Testing the harmonic approximation for a Morse-like well

(a) A particle on the line has H = −d²/dx² + V with V = (1/2)e^(−3x) − 6e^(−2x) (ħ²/2m = 1). E₀ is its lowest energy. Let C be the estimate of E₀ from the harmonic approximation at the minimum of V. Prove or refute the claim E₀ ≥ C.
(b) As in (a), with V = e^(−3x) − 6e^(−2x).
(c) As in (a), with V = 2e^(−3x) − 6e^(−2x).

Bounds are rounded outwards (lower ones down, upper ones up), and in the proof C is rounded towards E₀. Gaps and percentages come from the rounded numbers as printed.

(a) Put y = e^(−x) > 0, so that y′ = −y and V = y³/2 − 6y².

V has its least value −128 at y = 8, where its second derivative in x is 768. So C = −128 + √384 = 8√6 − 128 > −108.41.

Take ψ = φ = y¹⁹ e^(−5y/2), so that ψ′/φ = 5y/2 − 19. Averaging over the normalized φ², ⟨yⁿ⁺¹⟩/⟨yⁿ⟩ = (n + 38)/5, so ⟨y⟩ = 38/5, ⟨y²⟩ = 1482/25 and ⟨y³⟩ = 11856/25. Then
  kinetic = ⟨25y²/4 − 95y + 361⟩ = 741/2 − 722 + 361 = 19/2
  potential = ⟨y³/2 − 6y²⟩ = 5928/25 − 8892/25 = −2964/25
and E₀ ≤ 19/2 − 2964/25 = −5453/50 = −109.06. That is less than C, so the claim is false.

A valid lower bound. For real W(x), integrating ‖ψ′ + Wψ‖² by parts gives H = A†A + U, with A = d/dx + W and U = V + W′ − W². As A†A ≥ 0, E₀ ≥ inf U, and a number lies under U if the difference can be written with no negative term. With W = by + a, U = y³/2 − (b² + 6)y² − (2ab + b)y − a², and inf U is largest near a = 10.8 and b = −1.41. For W = 32/3 − 4y/3,
  W′ = 4y/3 and W² = 16y²/9 − 256y/9 + 1024/9
  U = y³/2 − 70y²/9 + 268y/9 − 1024/9
  U + 118 = y³/2 − 70y²/9 + 268y/9 + 38/9 = (1/2)y(y − 47/6)² + (1/18)(y − 65/8)² + 71/128 ≥ 0
so E₀ ≥ −118.

So −118.00 ≤ E₀ ≤ −109.06, a gap of 47% of the zero-point energy (18.9). Numerically (uncertified) E₀ ≈ −109.128. On the same scale the lower bound misses it by 47%, and the upper by 0.36%. C ≈ −108.404 lies above the numerical E₀ by 3.8% of that scale.

(b) Put y = e^(−x) > 0, so that y′ = −y and V = y³ − 6y².

V has its least value −32 at y = 4, where its second derivative in x is 192. So C = −32 + √96 = 4√6 − 32 > −22.21.

Take ψ = φ = y⁹ e^(−5y/2), so that ψ′/φ = 5y/2 − 9. Averaging over the normalized φ², ⟨yⁿ⁺¹⟩/⟨yⁿ⟩ = (n + 18)/5, so ⟨y⟩ = 18/5, ⟨y²⟩ = 342/25 and ⟨y³⟩ = 1368/25. Then
  kinetic = ⟨25y²/4 − 45y + 81⟩ = 171/2 − 162 + 81 = 9/2
  potential = ⟨y³ − 6y²⟩ = 1368/25 − 2052/25 = −684/25
and E₀ ≤ 9/2 − 684/25 = −1143/50 = −22.86. That is less than C, so the claim is false.

A valid lower bound. With W = by + a, U = y³ − (b² + 6)y² − (2ab + b)y − a², and inf U is largest near a = 5.16 and b = −1.41. For W = 5 − 3y/2,
  W′ = 3y/2 and W² = 9y²/4 − 15y + 25
  U = y³ − 33y²/4 + 33y/2 − 25
  U + 136/5 = y³ − 33y²/4 + 33y/2 + 11/5 = y(y − 21/5)² + (3/20)(y − 19/5)² + 17/500 ≥ 0
so E₀ ≥ −136/5 = −27.2.

So −27.20 ≤ E₀ ≤ −22.86, a gap of 48% of the zero-point energy (9.07). Numerically (uncertified) E₀ ≈ −22.928. On the same scale the lower bound misses it by 47%, and the upper by 0.75%. C ≈ −22.202 lies above the numerical E₀ by 8.0% of that scale.

(c) Put y = e^(−x) > 0, so that y′ = −y and V = 2y³ − 6y².

V has its least value −8 at y = 2, where its second derivative in x is 48. So C = −8 + √24 = 2√6 − 8 > −3.11.

Take ψ = φ = y³ e^(−2y), so that ψ′/φ = 2y − 3. Averaging over the normalized φ², ⟨yⁿ⁺¹⟩/⟨yⁿ⟩ = (n + 6)/4, so ⟨y⟩ = 3/2, ⟨y²⟩ = 21/8 and ⟨y³⟩ = 21/4. Then
  kinetic = ⟨4y² − 12y + 9⟩ = 21/2 − 18 + 9 = 3/2
  potential = ⟨2y³ − 6y²⟩ = 21/2 − 63/4 = −21/4
and E₀ ≤ 3/2 − 21/4 = −15/4 = −3.75. That is less than C, so the claim is false.

A valid lower bound. With W = by + a, U = 2y³ − (b² + 6)y² − (2ab + b)y − a², and inf U is largest near a = 2.33 and b = −1.41. For W = 7/3 − 4y/3,
  W′ = 4y/3 and W² = 16y²/9 − 56y/9 + 49/9
  U = 2y³ − 70y²/9 + 68y/9 − 49/9
  U + 17/3 = 2y³ − 70y²/9 + 68y/9 + 2/9 = 2y(y − 2)² + (2/9)(y − 1)² ≥ 0
so E₀ ≥ −17/3 > −5.67.

So −5.67 ≤ E₀ ≤ −3.75, a gap of 50% of the binding energy. Numerically (uncertified) E₀ ≈ −3.832. On the same scale the lower bound misses it by 48%, and the upper by 2.1%. C ≈ −3.101 lies above the numerical E₀ by 19% of that scale.